The transverse-field Ising model on a 2×5 grid, at Γ = 2

With Pauli matrices on 10 sites, H = C − Γ Σ Xᵢ and C = Σ J ZᵢZⱼ over 13 bonds:
J = 1 on 1–2, 1–6, 3–8, 4–5, 5–10, 6–7, 9–10
J = −1 on 2–3, 2–7, 3–4, 4–9, 7–8, 8–9
Bound the lowest energy E₀.

Bounds are rounded outwards (lower ones down, upper ones up), and the values g(b) are rounded down before they are summed. Errors come from the printed bounds.

C is least, −9, in 2 configurations, such as {1,5,7,8,9} down, which frustrates 2–7, 4–9. So −9 − 10×2 = −29 ≤ E₀ ≤ −20, the energy with every X = 1. Give each site half of its bonds' energy, of size at most ½Σ|J|. Xᵢ anticommutes with that, so E₀ ≥ −4×√(2² + 1²) − 6×√(2² + 1.5²) ≥ −23.945.

No off-diagonal element is positive, so E₀ ≥ min Hψ/ψ over configurations, for any ψ > 0 (Barta). Take ψ = r^(C/2) with r = 0.79. If flipping site i raises C by 2bᵢ, then Hψ/ψ = Σ g(bᵢ) with g(b) = −b/2 − 2×0.79ᵇ, which is at least −2.487 at b = 3, −2.249 at 2, −2.08 at 1, −2 at 0, −2.032 at −1, −2.205 at −2, −2.557 at −3. The worst configuration at each value of C:
C | configurations | down spins of the worst | Hψ/ψ
−9 | 2 | {1,5,7,8,9} | 2g(3) + 4g(2) + 4g(1) ≥ −22.29
−7 | 42 | {2,3,4,7,8,9} | 4g(3) + 2g(1) + 4g(0) ≥ −22.108
−5 | 112 | {1,5,8} | 3g(3) + 2g(2) + 2g(0) + 3g(−1) ≥ −22.055
−3 | 160 | {1,5,7,9} | 4g(2) + 3g(1) + 2g(−1) + g(−3) ≥ −21.857
−1 | 196 | {1,4,5,7,8} | 2g(2) + 4g(1) + 2g(0) + 2g(−3) ≥ −21.932
1 | 196 | {2,3,4,6,8} | 2g(2) + 3g(1) + g(0) + g(−1) + g(−2) + 2g(−3) ≥ −22.089
3 | 160 | {1,3,4,8} | g(2) + 2g(1) + 2g(0) + 2g(−1) + g(−2) + 2g(−3) ≥ −21.792
5 | 112 | {2,3,4,8} | 3g(1) + 2g(0) + 2g(−2) + 3g(−3) ≥ −22.321
7 | 42 | {1,2,4,5,8} | 4g(0) + 2g(−1) + 4g(−3) ≥ −22.292
9 | 2 | {3,8} | 4g(−1) + 4g(−2) + 2g(−3) ≥ −22.062
So Barta's bound is E₀ ≥ −22.321.

The eigenvector certifies −21.54554 ≤ E₀ ≤ −21.54553. It has mean X ≈ 0.93, and weight ≈ 0.015 on the 2 minima of C. Optimized Barta and Rayleigh bounds, with sizes counted after symmetry, and errors from that upper end relative to the 1.54553 that it gains below −20:
  log ψ ∝ C (1 parameter): −22.297 (49%) and −21.532 (0.88%)
  a weight per bond (5 parameters): −22.154 (39%) and −21.533 (0.81%)
  + ZᵢZⱼ at distance 2 (9 parameters): −21.768 (14%) and −21.5445 (0.067%)
  + all ZᵢZⱼ (15 parameters): −21.656 (7.1%) and −21.54525 (0.018%)
  + any function of each bᵢ (17 parameters): −21.573 (1.8%) and −21.54550 (<0.01%)
Minimizing ⟨H⟩ subject only to ⟨O†O⟩ ≥ 0 needs no enumeration. It gives −21.622 (4.9%; 48 moments) with O spanned by 1 and single Paulis, −21.622 (4.9%; 92 moments) with bond ZZ too and −21.5472 (0.11%; 511 moments, 0.2 s) with all bond strings.

The two simple lower bounds at other fields, each retuned, with wC shared out among the sites and the rest bounded by C's minimum:
Γ | w | anticommutation ≥ | r | Barta ≥ | E₀ ≤
0.25 | 0.2 | −10.83 | 0.412 | −9.62 | −9.20
1 | 0.75 | −16.29 | 0.661 | −13.97 | −12.81
3 | 1 | −32.78 | 0.8505 | −31.58 | −31.05
10 | 1 | −100.88 | 0.9514 | −100.49 | −100.32